Necessary and sufficient conditions for the finite-range well 1 + 4r⁴ to bind

In the continuum in three dimensions, H = −∇² − g v(r) (ħ = 1, mass ½), with v(r) = 1 + 4r⁴ for r < 1 and v = 0 beyond. For angular momenta ℓ = 0, 1, 2, 4, 5, 7 and 15, bound the coupling at which the first bound state appears.

Bounds and their coefficients are rounded outwards (lower bounds down, sufficient couplings up). The table of lower bounds and the errors come from the printed numbers.

With t = ln r and λ = ℓ + ½, a sector binds exactly when some w(t), which stands for √r times the radial function, has ∫(w′² + λ²w²) dt < g∫q w² dt, where q = r²v. Hölder's inequality and the sharp Sobolev inequality on the line then require g^p I(p) ≥ C(2λ)^(2p−1), with I(p) = ∫q^p dt and C = p^p Γ(p)²/((p − 1)^(p−1) Γ(2p)) (Glaser–Martin–Grosse–Thirring). p = 1 is Bargmann's condition.

I(1) = ∫₀¹ [r + 4r⁵] dr = 1/2 + 2/3 = 7/6 ≈ 1.16667, so g ≥ 12λ/7
I(5/4) ≈ 1.32614, so g ≥ 2.0572λ^(6/5)
I(3/2) ≈ 1.59902, so g ≥ 1.8675λ^(4/3)
I(2) = ∫₀¹ [r³ + 8r⁷ + 16r¹¹] dr = 1/4 + 1 + 4/3 = 31/12 ≈ 2.58333, so g ≥ 1.4368λ^(3/2)
I(3) = ∫₀¹ [r⁵ + 12r⁹ + 48r¹³ + 64r¹⁷] dr = 1/6 + 6/5 + 24/7 + 32/9 = 5261/630 ≈ 8.35079, so g ≥ 0.95177λ^(5/3)
I(4) = ∫₀¹ [r⁷ + 16r¹¹ + 96r¹⁵ + 256r¹⁹ + 256r²³] dr = 1/8 + 4/3 + 6 + 64/5 + 32/3 = 1237/40 = 30.925, so g ≥ 0.72763λ^(7/4)
I(6) = ∫₀¹ [r¹¹ + 24r¹⁵ + 240r¹⁹ + 1280r²³ + 3840r²⁷ + 6144r³¹ + 4096r³⁵] dr = 1/12 + 3/2 + 12 + 160/3 + 960/7 + 192 + 1024/9 = 128479/252 ≈ 509.837, so g ≥ 0.52787λ^(11/6)
p → ∞ is Hardy's bound. q peaks at r = 1, and q ≤ 5 gives g ≥ λ²/5.

The resulting lower bounds on g are:
ℓ | p = 1 | 5/4 | 3/2 | 2 | 3 | 4 | 6 | ∞
0 | 0.857 | 0.895 | 0.741 | 0.507 | 0.299 | 0.216 | 0.148 | 0.0500
1 | 2.57 | 3.34 | 3.20 | 2.63 | 1.87 | 1.47 | 1.11 | 0.450
2 | 4.28 | 6.17 | 6.33 | 5.67 | 4.38 | 3.61 | 2.83 | 1.25
4 | 7.71 | 12.5 | 13.8 | 13.7 | 11.6 | 10.1 | 8.31 | 4.05
5 | 9.42 | 15.9 | 18.1 | 18.5 | 16.3 | 14.3 | 12.0 | 6.05
7 | 12.8 | 23.0 | 27.4 | 29.5 | 27.3 | 24.7 | 21.2 | 11.2
15 | 26.5 | 55.1 | 72.1 | 87.6 | 91.7 | 88.1 | 80.3 | 48.0

Martin's s-wave condition is g² ∫v dr ∫r²v dr ≥ 1. Here ∫v dr = 1 + 4/5 = 9/5 = 1.8 and ∫r²v dr = 1/3 + 4/7 = 19/21 ≈ 0.904762, so g ≥ 0.783.

Any trial w gives a sufficient coupling, the left side's integral over the right's. Calogero's has a kink at r = R, and the Sobolev optimizers are smooth.
ℓ = 0: √min(r/R, R/r) with R = 0.86 gives 1/0.96246, or 1.040. √sech(ln(r/0.78)) gives (3π/8)/1.11045, or 1.061.
ℓ = 1: min(r/R, R/r)^(3/2) with R = 0.89 gives 3/0.74375, or 4.04. √sech(3 ln(r/0.84)) gives (9π/8)/0.953026, or 3.709.
ℓ = 2: min(r/R, R/r)^(5/2) with R = 0.9 gives 5/0.61833, or 8.09. √sech(5 ln(r/0.86)) gives (15π/8)/0.832133, or 7.079.
ℓ = 4: min(r/R, R/r)^(9/2) with R = 0.92 gives 9/0.47103, or 19.2. √sech(9 ln(r/0.9)) gives (27π/8)/0.665951, or 15.93.
ℓ = 5: min(r/R, R/r)^(11/2) with R = 0.93 gives 11/0.42236, or 26.1. sech(11 ln(r/0.89)/2) gives (44/3)/0.692602, or 21.18.
ℓ = 7: min(r/R, R/r)^(15/2) with R = 0.94 gives 15/0.35187, or 42.7. sech(15 ln(r/0.9)/2) gives 20/0.599718, or 33.35.
ℓ = 15: min(r/R, R/r)^(31/2) with R = 0.95 gives 31/0.21590, or 144. sech²(31 ln(r/0.92)/4) gives (248/5)/0.477758, or 103.9.

A validated node count gives the true thresholds, and relative errors are measured from the middle of its interval. The table has them for the better upper bound and for the best finite p above. Its last columns share out the latter's loss, unless that is negligible, between the two inequalities, in the true state (uncertified).
ℓ | between | upper bound's error | p | its error | Hölder's share | Sobolev's
0 | 0.9915 and 0.9916 | 4.9% | 5/4 | 9.7% | 88% | 12%
1 | 3.6288 and 3.6289 | 2.2% | 5/4 | 8.0% | 89% | 11%
2 | 6.9872 and 6.9873 | 1.3% | 3/2 | 9.4% | 90% | 10%
4 | 15.593 and 15.594 | 2.2% | 3/2 | 12% | 86% | 14%
5 | 20.774 and 20.775 | 2.0% | 2 | 11% | 88% | 12%
7 | 32.797 and 32.798 | 1.7% | 2 | 10% | 88% | 12%
15 | 101.64 and 101.65 | 2.2% | 3 | 9.8% | 86% | 14%